Certified correlations of a spin-(½, 1) Heisenberg strip with two sites, three triangles and one square per cell

Each cell n ∈ ℤ has spins aₙ and bₙ of lengths ½ and 1 (ħ = 1), and

H = Σₙ [0.75 (aₙ·bₙ + bₙ·aₙ₊₁ + aₙ·aₙ₊₁) + aₙ·aₙ₊₂ + bₙ·bₙ₊₁].

Bound the mean of O = aₙ·bₙ₊₁, averaged over n, in every ground state, and then other correlations.

Bounds, including those on probabilities, are rounded outwards (lower ones down, upper ones up). Widths and probabilities come from the printed bounds.

The spectrum of O runs from −1 to 0.5. A matrix-product state of bond dimension χ = 48 has energy at most U = −1.9389 per cell. A ground state of H is a trial state for H + tΣₙO, so if that operator's energy is at least L(t), then t⟨O⟩ ≥ L(t) − U.

For t = 1, that operator is the sum of the translates of

K = 0.3 a₁·b₁ + 0.35 a₂·b₂ + 0.1 a₃·b₃ + 0.1 b₁·a₂ + 0.65 b₂·a₃ + 0.4 a₁·a₂ + 0.35 a₂·a₃ + a₁·a₃ + 0.5 b₁·b₂ + 0.5 b₂·b₃ + 0.85 a₁·b₂ + 0.15 a₂·b₃.

The lowest sectors of K begin at −2.302 for total spin ½, −2.3073 for 3/2 and −1.782 for 5/2. So ⟨O⟩ ≥ (−2.308 + 1.9389)/1 ≥ −0.370.

Averaged over translations, any state's density matrix on the consecutive sites a₁, b₁, a₂, b₂, a₃, b₃, a₄, b₄, a₅ (written a₁…a₅) has equal marginals on its first and last seven spins. Minimizing the energy over all such matrices, at round values of t picked with hindsight from the optimization below, gives:

t | L(t) | ⟨O⟩
−2 | −2.646 | ≤ 0.354
−1 | −2.266 | ≤ 0.328
−0.5 | −2.147 | ≤ 0.417
0.5 | −2.060 | ≥ −0.243
1 | −2.129 | ≥ −0.191
2 | −2.940 | ≥ −0.501

With t optimized for each side, and shown rounded, the interval closes as follows. Each row rests on separate certificates, which are not printed. Widths are fractions of the operator's spectral range.

best cluster tried of each length, by L(0) | L(0) | best t (lower, upper) | ⟨O⟩ | width | time
a₁…a₃ | −2.75001 | 1.278, −12 | −0.652 to 0.497 | 77% | 0.05 s
a₁…b₃ | −2.315 | 1.19, −1.82 | −0.319 to 0.424 | 50% | 0.08 s
a₁…a₄ | −2.315 | 1.2237, −2.01 | −0.309 to 0.402 | 47% | 0.1 s
a₁…b₄ | −2.315 | 1.234, −2.62 | −0.307 to 0.389 | 46% | 0.5 s
a₁…a₅ | −2.079 | 0.835, −1.2 | −0.175 to 0.324 | 33% | 3 s

Without any U, a₁…a₅ allows −1 to 0.5; with U = −1.318 (χ = 1), −0.778 to 0.5; with U = −1.663 (χ = 2), −0.465 to 0.487; with U = −1.78 (χ = 4), −0.349 to 0.431; with U = −1.87 (χ = 8), −0.254 to 0.375.

The same method bounds other means. The last two columns, from the density matrix that gives L(0) and from the trial state, are uncertified.

operator | spectral range | proved on a₁…a₅ | width | at L(0) | trial state
aₙ·bₙ | 1.5 | −0.438 to 0.171 | 41% | −0.094 | −0.118
aₙ·aₙ₊₁ | 1 | −0.276 to 0.060 | 34% | −0.048 | −0.077
aₙ·aₙ₊₂ | 1 | −0.501 to −0.173 | 33% | −0.463 | −0.373
bₙ·bₙ₊₁ | 3 | −1.501 to −1.125 | 13% | −1.438 | −1.331
aₙ·bₙ₊₁ | 1.5 | −0.175 to 0.324 | 33% | 0.086 | 0.122
bₙ·bₙ₊₂ | 3 | 0.245 to 1 | 25% | 0.914 | 0.643
aₙ·bₙ₊₂ | 1.5 | −0.272 to 0.275 | 36% | 0.047 | 0.004
aₙ·aₙ₊₃ | 1 | −0.293 to 0.25 | 54% | 0.087 | 0.072
bₙ·bₙ₊₃ | 3 | −1.562 to 0.233 | 60% | −1.387 | −0.466

These averages over n have consequences. The spins aₙ and bₙ add up to ½ with mean probability 21.9 to 62.6%. The spins bₙ and bₙ₊₁ are entangled for at least some n, as −1.125 < −1, the limit for separable states. The signs of ⟨aₙ·bₙ⟩, ⟨aₙ·aₙ₊₁⟩, ⟨aₙ·bₙ₊₁⟩, ⟨aₙ·bₙ₊₂⟩, ⟨aₙ·aₙ₊₃⟩ and ⟨bₙ·bₙ₊₃⟩ stay open.